Rydberg blockade on a 9×8 array, at detuning Δ = 0.5

72 atoms sit on a square grid of spacing 1:
  1  2  3  4  5  6  7  8
  9 10 11 12 13 14 15 16
 17 18 19 20 21 22 23 24
 25 26 27 28 29 30 31 32
 33 34 35 36 37 38 39 40
 41 42 43 44 45 46 47 48
 49 50 51 52 53 54 55 56
 57 58 59 60 61 62 63 64
 65 66 67 68 69 70 71 72
A radius of 1.6 blockades 239 pairs. No such pair may be doubly excited. In units of half the Rabi frequency, H = −Σ σˣᵢ − Δk on the allowed configurations, where k counts excited atoms and Δ = 0.5. Bound the lowest energy E₀.

Bounds, including those on Hψ/ψ, ⟨k⟩ and the cliques' levels, are rounded outwards (lower ones down, upper ones up). Widths come from the printed bounds.

Keeping the blockade only inside the cliques {1,2,9,10}, {3,4,11,12}, {5,6,13,14}, {7,8,15,16}, {17,18,25,26}, {19,20,27,28}, {21,22,29,30}, {23,24,31,32}, {33,34,41,42}, {35,36,43,44}, {37,38,45,46}, {39,40,47,48}, {49,50}, {51,52,59,60}, {53,54}, {55,56}, {57,58,65,66}, {61,62,69,70}, {63,64,71,72}, {67,68} enlarges the space, which can only lower the energy. Each clique is then a superatom whose drive grows as √size, with lowest level −(0.5 + √(0.25 + 4×4))/2 > −2.266 and −(0.5 + √(0.25 + 4×2))/2 > −1.687, so E₀ ≥ −16×2.266 − 4×1.687 = −43.004. Keeping it inside the larger parts {1…24}, {25…48} and {49…72}, with 5933, 5933 and 5933 states, certified diagonalization gives E₀ ≥ −12.660 − 12.660 − 12.660 = −37.98.

Off-diagonal elements are ≤ 0, so E₀ ≥ min Hψ/ψ for any ψ > 0 (Barta). The N(k) configurations with k excitations leave at most F(k) atoms free to be excited. Take ψ = 0.6ᵏ. Then Hψ/ψ (last column) is lowest for an excited set that leaves the most free:
k | N | F | −k/0.6 − 0.5k − 0.6F ≥
0 | 1 | 72 | −43.2
1 | 72 | 68 | −42.97
2 | 2317 | 64 | −42.74
3 | 44,134 | 60 | −42.5
4 | 555,629 | 56 | −42.27
5 | 4,891,194 | 54 | −43.24
6 | 31,077,105 | 50 | −43
7 | 145,116,536 | 46 | −42.77
8 | 502,726,650 | 42 | −42.54
9 | 1,296,283,684 | 38 | −42.3
10 | 2,483,955,330 | 36 | −43.27
11 | 3,517,103,074 | 32 | −43.04
12 | 3,644,523,928 | 28 | −42.8
13 | 2,726,236,950 | 24 | −42.57
14 | 1,445,650,404 | 20 | −42.34
15 | 531,013,132 | 18 | −43.3
16 | 131,390,627 | 14 | −43.07
17 | 21,216,304 | 10 | −42.84
18 | 2,147,461 | 6 | −42.6
19 | 124,112 | 2 | −42.37
20 | 3125 | 0 | −43.34
So this ψ gives E₀ ≥ −43.34. From above, ψ = 0.55ᵏ weights the rows by N×0.3025ᵏ, mostly k = 4 (2.8%), k = 5 (7.5%), k = 6 (14.5%), k = 7 (20.5%), k = 8 (21.5%), k = 9 (16.7%), k = 10 (9.7%), k = 11 (4.2%) and k = 12 (1.3%). The unrounded weights give ⟨k⟩ ≥ 7.675, so E₀ ≤ −(0.5 + 2/0.55)⟨k⟩ ≤ −31.74.

Now let ψ be any function of k. Barta gives E₀ ≥ −42.81 if every ratio r(k) = ψ(k+1)/ψ(k) has F(k)r(k) ≤ 42.81 − 0.5k − k/r(k−1). Rounding each down:
  r(0) = 42.81/72 → 0.5945
  r(1) = (42.81 − 0.5 − 1/0.5945)/68 → 0.5974
  r(2) = (42.81 − 1 − 2/0.5974)/64 → 0.6009
  r(3) = (42.81 − 1.5 − 3/0.6009)/60 → 0.6052
  then 0.6107, 0.5948, 0.5944, 0.5985, 0.6057, 0.6171, 0.6001, 0.5931, 0.592, 0.5979, 0.6197, 0.6169, 0.6338, 0.7487, 1.628, 10.8196
and finally 42.81 − 10 − 20/10.8196 ≈ 31 ≥ 0. This is a tridiagonal eigenproblem with squared off-diagonals (k+1)F(k) = 72, 136, 192, 240, 280, 324, 350, 368, 378, 380, 396, 384, 364, 336, 300, 288, 238, 180, 114, 40. Rayleigh's upper bound replaces F(k) by its mean (k+1)N(k+1)/N(k), giving 72, 129, 171, 201, 220, 229, 229, 222, 209, 192, 171, 149, 126, 104, 82.6, 63.3, 46.7, 32.8, 20.9, 10.1.

Barta's and Rayleigh's bounds, each optimized separately, with parameters counted after symmetry and widths relative to the 21.81 that driving provably gains below −10:
  ψ(k), from the two tridiagonal eigenvalues (20 parameters, 0.1 s): [−42.81, −31.81], 50%
The larger parts do better from below, and narrow that to [−37.98, −31.81], 28%.

Elsewhere ψ(k) gives [−14.97, −13.44] at Δ = −4, [−37.53, −28.36] at Δ = 0, [−62.22, −46.64] at Δ = 2 and [−402.09, −400.50] at Δ = 20. For large Δ the ends approach −20Δ − 40/Δ and −20Δ − 10.1/Δ.